First hole band in a continuum model of twisted bilayer WSe₂ at 3°, with a 2 meV bias

Take a moiré period of 6.3 nm and a mass of 0.43 mₑ, rounded so that a wave p = (h, j), in reciprocal vectors 60° apart, costs 118|p|² = 118(h² + hj + j²) meV. Summing over g = (1, 0), (−1, 1), (0, −1), and with illustrative couplings, one valley's holes see −30 Σ cos(g·r + 50°) + 1 in layer 1 and −30 Σ cos(g·r − 50°) − 1 in layer 2. Tunnelling out of layer 2 multiplies by −24 Σ exp(iq·r), over q = (−1/3, −1/3), (2/3, −1/3), (−1/3, 2/3). Bloch vector k has p = k + G + K in layer 1 and k + G − K in layer 2, with K = (1/3, 1/3). G is any reciprocal vector. With bands E₁(k) ≤ E₂(k) ≤ …, bound the first one's width W and the gap Δ = min E₂ − max E₁, and test whether the band is topological.

Bounds not marked as approximate are rounded outwards (lower ones down, upper ones up), scaled squared distances up and margins down. Percentages and bounds on W and Δ come from the printed numbers.

The potential is at least −58.9 and the tunnelling at most 72 in norm, so H ≥ 118|p|² − 130.9. Using that on the waves beyond a cutoff, in the Schur complement, gives a lower matrix to set against Ritz's. At Γ and ±K, combine each wave with its turns by 120°, which takes (1, 0) to (−1, 1), and by 240°, weighted by 1, ωᵐ and ω²ᵐ, with ω = exp(2πi/3). H conserves this rotation index m, and the waves with |p|² ≤ 1/3 give these small matrices:

k | m | layer: diagonal entry | size of coupling | lowest level ≤ | with more waves
Γ | 0 | 1: 118/3 + 1 − 30 cos 50° ≈ 21.05; 2: 118/3 − 1 − 30 cos 50° ≈ 19.05 | 48 | −27.96 | [−40.07, −40.06]
Γ | 1 | 1: 118/3 + 1 − 30 cos 170° ≈ 69.88; 2: 118/3 − 1 − 30 cos 170° ≈ 67.88 | 24 | 44.86 | [20.91, 20.92]
Γ | 2 | 1: 118/3 + 1 − 30 cos 290° ≈ 30.073; 2: 118/3 − 1 − 30 cos 290° ≈ 28.073 | 24 | 5.06 | [1.30, 1.31]
K | 0 | 1: 118/3 + 1 − 30 cos 50° ≈ 21.05; 2: −1 | 24√3 | −32.98 | [−48.68, −48.67]
K | 1 | 1: 118/3 + 1 − 30 cos 290° ≈ 30.073 | – | 30.08 | [15.70, 15.71]
K | 2 | 1: 118/3 + 1 − 30 cos 170° ≈ 69.88 | – | 69.88 | [34.88, 34.89]
−K | 0 | 1: 1; 2: 118/3 − 1 − 30 cos 50° ≈ 19.05 | 24√3 | −32.51 | [−48.29, −48.28]
−K | 1 | 2: 118/3 − 1 − 30 cos 290° ≈ 28.073 | – | 28.08 | [14.15, 14.16]
−K | 2 | 2: 118/3 − 1 − 30 cos 170° ≈ 67.88 | – | 67.88 | [33.98, 33.99]

In the whole zone |k| ≤ 1/√3, and one lower matrix serves for all levels below 17 if the omitted waves lie higher:

waves | omitted waves at least | upper − lower for E₁ and E₂ at the corners
24 | 118(√(13/3) − 1/√3)² − 130.9 ≈ 136 | up to about 2.6
42 | 118(√(19/3) − 1/√3)² − 130.9 ≈ 313 | up to about 0.056
72 | 118(√(31/3) − 1/√3)² − 130.9 ≈ 690 | up to about 0.00021

The rotations and a mirror with complex conjugation leave 1/6 of the zone, a triangle with corners Γ = (0, 0), K′ = (2/3, −1/3) and K = (1/3, 1/3) (K′ is equivalent to −K). Cut it into cells, and let μ ≤ E₁ be the lower matrix's least eigenvalue. For any point c, μ − 118|k − c|² is concave in k, so its least value at the corners bounds the whole cell. With rounded entries, four triangles give E₁ ≥ −54.66:

corners | μ there | c | 118 × squared distance to c | least difference
Γ, (1/3, −1/6), (1/6, 1/6) | −40.07, −45.12, −45.28 | (0.25, 0) | 7.38, 2.46, 2.46 | −47.74
(1/6, 1/6), (1/3, −1/6), K | −45.28, −45.12, −48.68 | (0.33, 0.11) | 2.44, 8.93, 5.98 | −54.66
(1/3, −1/6), (1/2, 0), K | −45.12, −47.59, −48.68 | (0.33, 0.11) | 8.93, 2.64, 5.98 | −54.66
(1/3, −1/6), K′, (1/2, 0) | −45.12, −48.29, −47.59 | (0.55, −0.18) | 5.22, 2.27, 3.06 | −50.65

From above, freeze each cell's lowest state at its centre. Its energy is convex in k, so the corners prove E₁ ≤ −35.25:

corners | frozen state's energy there
Γ, (1/3, −1/6), (1/6, 1/6) | −35.25, −40.87, −41.00
(1/6, 1/6), (1/3, −1/6), K | −44.23, −35.71, −42.89
(1/3, −1/6), (1/2, 0), K | −37.35, −46.81, −41.31
(1/3, −1/6), K′, (1/2, 0) | −42.87, −45.62, −44.23

E₂ is bounded from below like E₁, after adding to the lower matrix a large multiple of the projector on the centre's lowest state, which has rank one. Conversely, E₁ ≤ −48.67566 at K, E₁ ≥ −40.06214 at Γ and E₂ ≤ 1.30349 at Γ, so Δ ≤ 41.36563 and W ≥ 8.61352. The slack is the distance to that, as a share of it. Now bisect the worst cell repeatedly, each half keeping its parent's bound if that is better. Here the corner values and distances aren't rounded.

triangles, at most | min E₁ ≥ | max E₁ ≤ | min E₂ ≥ | W ≤ | slack | time
4 | −54.38 | −35.25 | −1.44 | 19.13 | 122% | 0.2 s
16 | −48.97 | −40.00 | 1.30 | 8.97 | 4.1% | 0.7 s
64 | −48.67571 | −40.06212 | 1.30020 | 8.61359 | 0.00081% | 1.8 s

So 8.61352 ≤ W ≤ 8.61359 and 41.36232 ≤ Δ ≤ 41.36563 meV. The band is isolated, with Δ/W ≥ 4.8, and has m = 0, 0 and 0 at Γ, K and −K. Up to sign, their sum is the Chern number modulo 3, so that is a multiple of 3, perhaps zero.

As the phase varies from its 50°, these are the lowest state's m and the least margin by which it lies below the next:

phase | Γ | K | −K
10° | 0, by 68 | 0, by 87 | 0, by 86
40° | 0, by 50 | 0, by 72 | 0, by 70
70° | 0, by 21 | 0, by 48 | 0, by 45
100° | 2, by 7.8 | 0, by 30 | 0, by 27
130° | 2, by 24 | 0, by 25 | 0, by 22
160° | 2, by 15 | 0, by 29 | 0, by 26

So bands 1 and 2 touch at Γ between 70 and 100°.